Building Bazley's bound for ¹Σ⁺, ³Σ⁺ and ³Π in LiHe₂H⁶⁺ (line, R = 1.25 bohr)

Two electrons move in the continuum around fixed nuclei: Li, He(1), He(2) and H lie on a line in that order, with spacing R, where R = 1.25. In atomic units Ĥ = h₁ + h₂ + 1/r₁₂, with h = −∇²/2 − 3/r_Li − 2/r_He(1) − 2/r_He(2) − 1/r_H. Energies omit the nuclear repulsion, 2/1.25 + 4/1.25 + 6/1.25 + 2/2.5 + 6/2.5 + 3/3.75 = 13.6. The point group is C∞v, of whose rotations about the z axis only multiples of 45° are used to sort the states. In each of the sectors ¹Σ⁺ (totally symmetric), ³Σ⁺ and ³Π (transforming like x), the levels are E₀ ≤ E₁ ≤ …, with each multiplet counted once. Which configurations carry the lower bound on E₀?

Bounds are rounded outwards (lower ones down, upper ones up). Gaps and percentages come from the printed numbers.

The states of h below −1.95 are counted by the eigenvalues above 1 of its Birman–Schwinger kernel. Expanding that in 1540 Sturmians, with a bound on the rest, shows that eigenvalue number 18 is at most 0.969, so there are only 17: 7×σ + 4×π + δ. Gaussian orbitals |i⟩ approximate those, and 4×σ + 3×π more, marked °, allow for correlation. Bounds on their residuals prove h ≥ Σ eᵢ|i⟩⟨i| − 1.95(1 − P), where P projects on all 27. These are the main ones used below, with their radius about the centre of charge, their mean inverse distance from each kind of centre (which shows where they sit) and their e:

orbital | √⟨r²⟩ | ⟨1/r_Li⟩ | ⟨1/r_He(1)⟩ | ⟨1/r_He(2)⟩ | ⟨1/r_H⟩ | e
1σ | 1.35 | 2.65 | 1.07 | 0.47 | 0.29 | −7.338
2σ | 1.02 | 0.99 | 1.65 | 1.23 | 0.49 | −6.131
3σ | 1.31 | 0.70 | 1.24 | 1.69 | 0.71 | −4.992
1π | 1.47 | 0.74 | 0.87 | 0.59 | 0.36 | −3.738
4σ | 2.2 | 0.49 | 0.61 | 0.84 | 1.12 | −3.144
5σ | 2.1 | 0.69 | 0.70 | 0.47 | 0.36 | −3.054
2π | 1.9 | 0.64 | 0.63 | 0.68 | 0.46 | −2.987
6σ | 2.5 | 0.72 | 0.63 | 0.43 | 0.42 | −2.604
7σ | 2.2 | 0.65 | 0.65 | 0.81 | 0.47 | −2.428
3π | 2.5 | 0.49 | 0.57 | 0.51 | 0.46 | −2.241
4π | 2.7 | 0.46 | 0.46 | 0.43 | 0.34 | −2.030
8σ° | 2.0 | 0.79 | 1.04 | 0.89 | 0.45 | −1.672
11σ° | 2.1 | 1.44 | 1.22 | 0.67 | 0.35 | −1.009
7π° | 2.2 | 1.05 | 0.70 | 0.59 | 0.35 | −0.778

Without repulsion a configuration has its bare energy, the sum of its e. A state with an electron outside P is only known to lie above −7.338 − 1.95 = −9.288, a ceiling on every bound from these orbitals. Bazley's projection restores part of the repulsion: by Cauchy–Schwarz, 1/r₁₂ is at least the operator that is (Q r₁₂ Q)⁻¹ on a set Q of configurations and 0 elsewhere, so that replacement lowers every level. A bound is set either by an eigenvalue of the matrix inside Q or by something left outside. Q starts from the lowest configuration. Each later step adds the lowest one outside if that holds the bound down, and otherwise the one that gains most at that step. The first few give a certificate: with their bare energies D on a diagonal and a rounded matrix M ≥ Q r₁₂ Q, completing squares in D + M⁻¹ − x leaves as many negative ones as there are eigenvalues below x. That is done with the exact M⁻¹ and shown rounded, without terms under 0.0005, and rounding M and x can leave it a little below the table's row for the same configurations. The conclusions use each table's last row, and not these short certificates.

¹Σ⁺ has 11·12/2 (σ⊗σ) + 7·8/2 (π⊗π) + 1·2/2 (δ⊗δ) = 95 configurations. From above, 256 correlated Gaussians give −13.3259, which leaves 1.3501 to recover from bare (1σ)².

added to Q | its bare energy | bound set by | E₀ ≥ | recovered
(1σ)² | −7.338 − 7.338 = −14.676 | Q's matrix | −13.522 | 85.5%
1σ 5σ | −7.338 − 3.054 = −10.392 | Q's matrix | −13.505 | 86.7%
(2σ)² | −6.131 − 6.131 = −12.262 | Q's matrix | −13.488 | 88.0%
2σ 3σ | −6.131 − 4.992 = −11.123 | Q's matrix | −13.479 | 88.7%
1σ 6σ | −7.338 − 2.604 = −9.942 | Q's matrix | −13.470 | 89.3%
1σ 11σ° | −7.338 − 1.009 = −8.347 | 1σ 2σ | −13.469 | 89.4%
1σ 2σ | −7.338 − 6.131 = −13.469 | Q's matrix | −13.459 | 90.1%
all 95 |  | Q's matrix | −13.394 | 95.0%

For the first three, with x = −13.489:

rows of M | rows of M⁻¹, to four decimals | diagonal of D + M⁻¹ − x
0.867  −0.170  −0.161 | 1.2019  0.1044  0.1510 | 0.0149
−0.170  1.949  0.006 | 0.1044  0.5222  0.0107 | 3.6192
−0.161  0.006  1.277 | 0.1510  0.0107  0.8021 | 2.0291

The quadratic form is about 3.619(v₂ + 0.029v₁ + 0.003v₃)² + 2.029(v₃ + 0.074v₁)² + 0.0007v₁². Outside Q nothing is below 1σ 2σ at −13.469, so E₀ ≥ −13.489, against the table's −13.488.

³Σ⁺ has 11·10/2 (σ⊗σ) + 7·6/2 (π⊗π) = 76 configurations. From above, 256 correlated Gaussians give −12.8435, which leaves 0.6255 to recover from bare 1σ 2σ.

added to Q | its bare energy | bound set by | E₀ ≥ | recovered
1σ 2σ | −7.338 − 6.131 = −13.469 | Q's matrix | −12.901 | 90.8%
1σ 3σ | −7.338 − 4.992 = −12.330 | Q's matrix | −12.883 | 93.7%
2σ 3σ | −6.131 − 4.992 = −11.123 | Q's matrix | −12.874 | 95.1%
2σ 5σ | −6.131 − 3.054 = −9.185 | Q's matrix | −12.872 | 95.4%
2σ 8σ° | −6.131 − 1.672 = −7.803 | Q's matrix | −12.869 | 95.9%
2σ 4σ | −6.131 − 3.144 = −9.275 | Q's matrix | −12.866 | 96.4%
2σ 7σ | −6.131 − 2.428 = −8.559 | Q's matrix | −12.865 | 96.6%
all 76 |  | Q's matrix | −12.853 | 98.5%

For the first three, with x = −12.875:

rows of M | rows of M⁻¹, to four decimals | diagonal of D + M⁻¹ − x
1.760  −0.462  0.275 | 0.6129  0.1256  −0.0751 | 0.0189
−0.462  2.081  −0.289 | 0.1256  0.5175  0.0653 | 1.0625
0.275  −0.289  1.760 | −0.0751  0.0653  0.5907 | 2.3427

The quadratic form is about 2.343(v₃ − 0.032v₁ + 0.028v₂)² + 1.061(v₂ + 0.120v₁)² + 0.0011v₁². Outside Q nothing is below 1σ 4σ at −10.482, so E₀ ≥ −12.875, against the table's −12.874.

³Π has 11·7 (σ⊗π) + 7·1 (π⊗δ) = 84 configurations. From above, 256 correlated Gaussians give −10.4260, which leaves 0.6500 to recover from bare 1σ 1π.

added to Q | its bare energy | bound set by | E₀ ≥ | recovered
1σ 1π | −7.338 − 3.738 = −11.076 | Q's matrix | −10.485 | 90.9%
1σ 2π | −7.338 − 2.987 = −10.325 | Q's matrix | −10.479 | 91.8%
1σ 4π | −7.338 − 2.030 = −9.368 | Q's matrix | −10.474 | 92.6%
2σ 2π | −6.131 − 2.987 = −9.118 | Q's matrix | −10.469 | 93.4%
1π 5σ | −3.738 − 3.054 = −6.792 | Q's matrix | −10.464 | 94.2%
1σ 7π° | −7.338 − 0.778 = −8.116 | Q's matrix | −10.461 | 94.6%
1σ 3π | −7.338 − 2.241 = −9.579 | Q's matrix | −10.458 | 95.1%
all 84 |  | Q's matrix | −10.438 | 98.2%

For the first three, with x = −10.475:

rows of M | rows of M⁻¹, to four decimals | diagonal of D + M⁻¹ − x
1.691  −0.383  −0.213 | 0.6252  0.1173  0.0574 | 0.0242
−0.383  2.149  −0.222 | 0.1173  0.4912  0.0483 | 0.6412
−0.213  −0.222  2.776 | 0.0574  0.0483  0.3685 | 1.4755

The quadratic form is about 1.475(v₃ + 0.039v₁ + 0.033v₂)² + 0.640(v₂ + 0.181v₁)² + 0.0011v₁². Outside Q nothing is below 2σ 1π at −9.869, so E₀ ≥ −10.475, against the table's −10.474.

Taking out of the full Q every configuration with an orbital of one symmetry lowers the bounds by:

orbitals | ¹Σ⁺ | ³Σ⁺ | ³Π
σ | 1.282 (to bare (1σ)²) | 0.616 (to bare 1σ 2σ) | 0.638 (to bare 1σ 1π)
π | 0.023 | 0.002 | 0.638 (to bare 1σ 1π)
δ | under 0.001 | unused | 0.002

The full bounds took 19 s. In the vector that attains each (uncertified), the slack comes from the projected repulsion and from replacing h by e. Those two parts reach from the unrounded bound up to that vector's own true energy, and so need not add up to the gap to the Gaussians' upper bound. That gap is also given relative to the ionization energy (the ion's ground energy, from a separate trial function, less this level's upper bound: −7.336 + 13.325 = 5.989 for ¹Σ⁺, −7.336 + 12.843 = 5.507 for ³Σ⁺, −7.336 + 10.426 = 3.090 for ³Π).

sector | leading weights | true − projected repulsion | ⟨h₁ + h₂⟩ − bare | gap
¹Σ⁺ | (1σ)² 0.867, 1σ 2σ 0.118, (2σ)² 0.0085 | 1.1671 − 1.0900 = 0.0771 | 0.0056 | 0.0681 (1.1%)
³Σ⁺ | 1σ 2σ 0.978, 1σ 3σ 0.019, 2σ 3σ 0.0016 | 0.5932 − 0.5876 = 0.0056 | 0.0035 | 0.0095 (0.17%)
³Π | 1σ 1π 0.954, 1σ 2π 0.037, 1σ 3π 0.0021 | 0.6046 − 0.5950 = 0.0096 | 0.0038 | 0.0120 (0.39%)